Energy bounds for the spin-½ XX chain with bonds from the substitution A → AB, B → AAB

An infinite chain has spins Sₙ of length ½ (ħ = 1). A bond of type A adds SˣₙSˣₙ₊₁ + SʸₙSʸₙ₊₁ to H, and one of type B adds 0.5 (SˣₙSˣₙ₊₁ + SʸₙSʸₙ₊₁). The letters are those of the infinite word that A → AB, B → AAB generates. Bound the ground-state energy per site, e.

Bounds are rounded outwards (lower ones down, upper ones up). Gaps come from the printed bounds.

The word begins ABAABABABAABABAABABAABAB. The letter counts transform by [[1, 2], [1, 1]], with leading eigenvalue 1 + √2, so A and B have frequencies 2 − √2 and −1 + √2. Counting longer words in the substituted ones gives theirs likewise. Share each term equally among the windows of three spins that hold it. H is the sum of the windows' operators, so e is at least the mean of their lowest levels.

bonds | frequency | operator | lowest level
AA | 3 − 2√2 | 0.5 (Sˣ₁Sˣ₂ + Sʸ₁Sʸ₂) + 0.5 (Sˣ₂Sˣ₃ + Sʸ₂Sʸ₃) | −√2/4 ≈ −0.3536
AB | −1 + √2 | 0.5 (Sˣ₁Sˣ₂ + Sʸ₁Sʸ₂) + 0.25 (Sˣ₂Sˣ₃ + Sʸ₂Sʸ₃) | −√5/8 ≈ −0.2795
BA | −1 + √2 | 0.25 (Sˣ₁Sˣ₂ + Sʸ₁Sʸ₂) + 0.5 (Sˣ₂Sˣ₃ + Sʸ₂Sʸ₃) | −√5/8 ≈ −0.2795

So e ≥ −0.2923.

On four spins equal shares give −0.3027. Shares may depend on the word, if they still add up along the chain. These optimized and rounded ones do better:

bonds | frequency | operator | lowest level
AAB | 3 − 2√2 | 0.35 (Sˣ₁Sˣ₂ + Sʸ₁Sʸ₂) + 0.65 (Sˣ₂Sˣ₃ + Sʸ₂Sʸ₃) + 0.25 (Sˣ₃Sˣ₄ + Sʸ₃Sʸ₄) | −√313/40 ≈ −0.4423
ABA | −1 + √2 | 0 | 0
BAA | 3 − 2√2 | 0.25 (Sˣ₁Sˣ₂ + Sʸ₁Sʸ₂) + 0.65 (Sˣ₂Sˣ₃ + Sʸ₂Sʸ₃) + 0.35 (Sˣ₃Sˣ₄ + Sʸ₃Sʸ₄) | −√313/40 ≈ −0.4423
BAB | −4 + 3√2 | 0.25 (Sˣ₁Sˣ₂ + Sʸ₁Sʸ₂) + Sˣ₂Sˣ₃ + Sʸ₂Sʸ₃ + 0.25 (Sˣ₃Sˣ₄ + Sʸ₃Sʸ₄) | −√5/4 ≈ −0.5590

So e ≥ −0.2875.

On five spins equal shares give −0.2830. These optimized and rounded ones do better:

bonds | frequency | operator | lowest level
AABA | 3 − 2√2 | 0.25 (Sˣ₁Sˣ₂ + Sʸ₁Sʸ₂) + 0.35 (Sˣ₂Sˣ₃ + Sʸ₂Sʸ₃) + 0.2 (Sˣ₃Sˣ₄ + Sʸ₃Sʸ₄) + 0.1 (Sˣ₄Sˣ₅ + Sʸ₄Sʸ₅) | −0.30287
ABAA | 3 − 2√2 | 0.1 (Sˣ₁Sˣ₂ + Sʸ₁Sʸ₂) + 0.2 (Sˣ₂Sˣ₃ + Sʸ₂Sʸ₃) + 0.35 (Sˣ₃Sˣ₄ + Sʸ₃Sʸ₄) + 0.25 (Sˣ₄Sˣ₅ + Sʸ₄Sʸ₅) | −0.30287
ABAB | −4 + 3√2 | 0.1 (Sˣ₁Sˣ₂ + Sʸ₁Sʸ₂) + 0.15 (Sˣ₂Sˣ₃ + Sʸ₂Sʸ₃) + 0.4 (Sˣ₃Sˣ₄ + Sʸ₃Sʸ₄) + 0.1 (Sˣ₄Sˣ₅ + Sʸ₄Sʸ₅) | −(2 + √77)/40 ≈ −0.26937
BAAB | 3 − 2√2 | 0.05 (Sˣ₁Sˣ₂ + Sʸ₁Sʸ₂) + 0.3 (Sˣ₂Sˣ₃ + Sʸ₂Sʸ₃) + 0.3 (Sˣ₃Sˣ₄ + Sʸ₃Sʸ₄) + 0.05 (Sˣ₄Sˣ₅ + Sʸ₄Sʸ₅) | −(1 + √73)/40 ≈ −0.23860
BABA | −4 + 3√2 | 0.1 (Sˣ₁Sˣ₂ + Sʸ₁Sʸ₂) + 0.4 (Sˣ₂Sˣ₃ + Sʸ₂Sʸ₃) + 0.15 (Sˣ₃Sˣ₄ + Sʸ₃Sʸ₄) + 0.1 (Sˣ₄Sˣ₅ + Sʸ₄Sʸ₅) | −(2 + √77)/40 ≈ −0.26937

So e ≥ −0.2756.

From above, cut the chain into blocks in symmetrized ground states, so that cut bonds average to zero. For example, open blocks have ground energies −0.500 for A, −0.250 for B, −0.901 for AAB, −1.031 for ABA and −0.707 for BAB. Optimized cuts give e ≤ −0.207 for blocks of up to 2 spins, −0.244 for 4, −0.251 for 6, −0.256 for 8, −0.2589 for 10, −0.2597 for 12 and −0.2602 for 14. With up to six, the main blocks are ABAA (43% of the spins), AABA (43%) and ABA (14%). After 8 substitutions A and B become blocks of 985 and 1393 spins that tile the chain with the frequencies of A and B. On them, matrix-product states of bond dimension 16 have energies of at most −259.92 and −367.60, so the mean energy over the mean length gives e ≤ −0.2638.

In the optimized lower bounds below, each window may pass to the next any operator on their common spins, which can beat the shares printed above. A gap is the distance to −0.2638, as a fraction of |e| ≈ 0.2638.

spins | words | equal shares | gap | optimized | gap | time
3 | 3 | −0.2923 | 11% | −0.2923 | 11% | 0.09 s
4 | 4 | −0.3027 | 15% | −0.2873 | 8.9% | 0.3 s
5 | 5 | −0.2830 | 7.3% | −0.2754 | 4.4% | 0.4 s
6 | 6 | −0.287 | 8.8% | −0.2703 | 2.5% | 1 s
7 | 7 | −0.279 | 5.8% | −0.2679 | 1.6% | 8 s

Hence −0.2679 ≤ e ≤ −0.2638. The lower bound comes from the optimized windows of seven spins in this table, by a separate certificate that is not printed.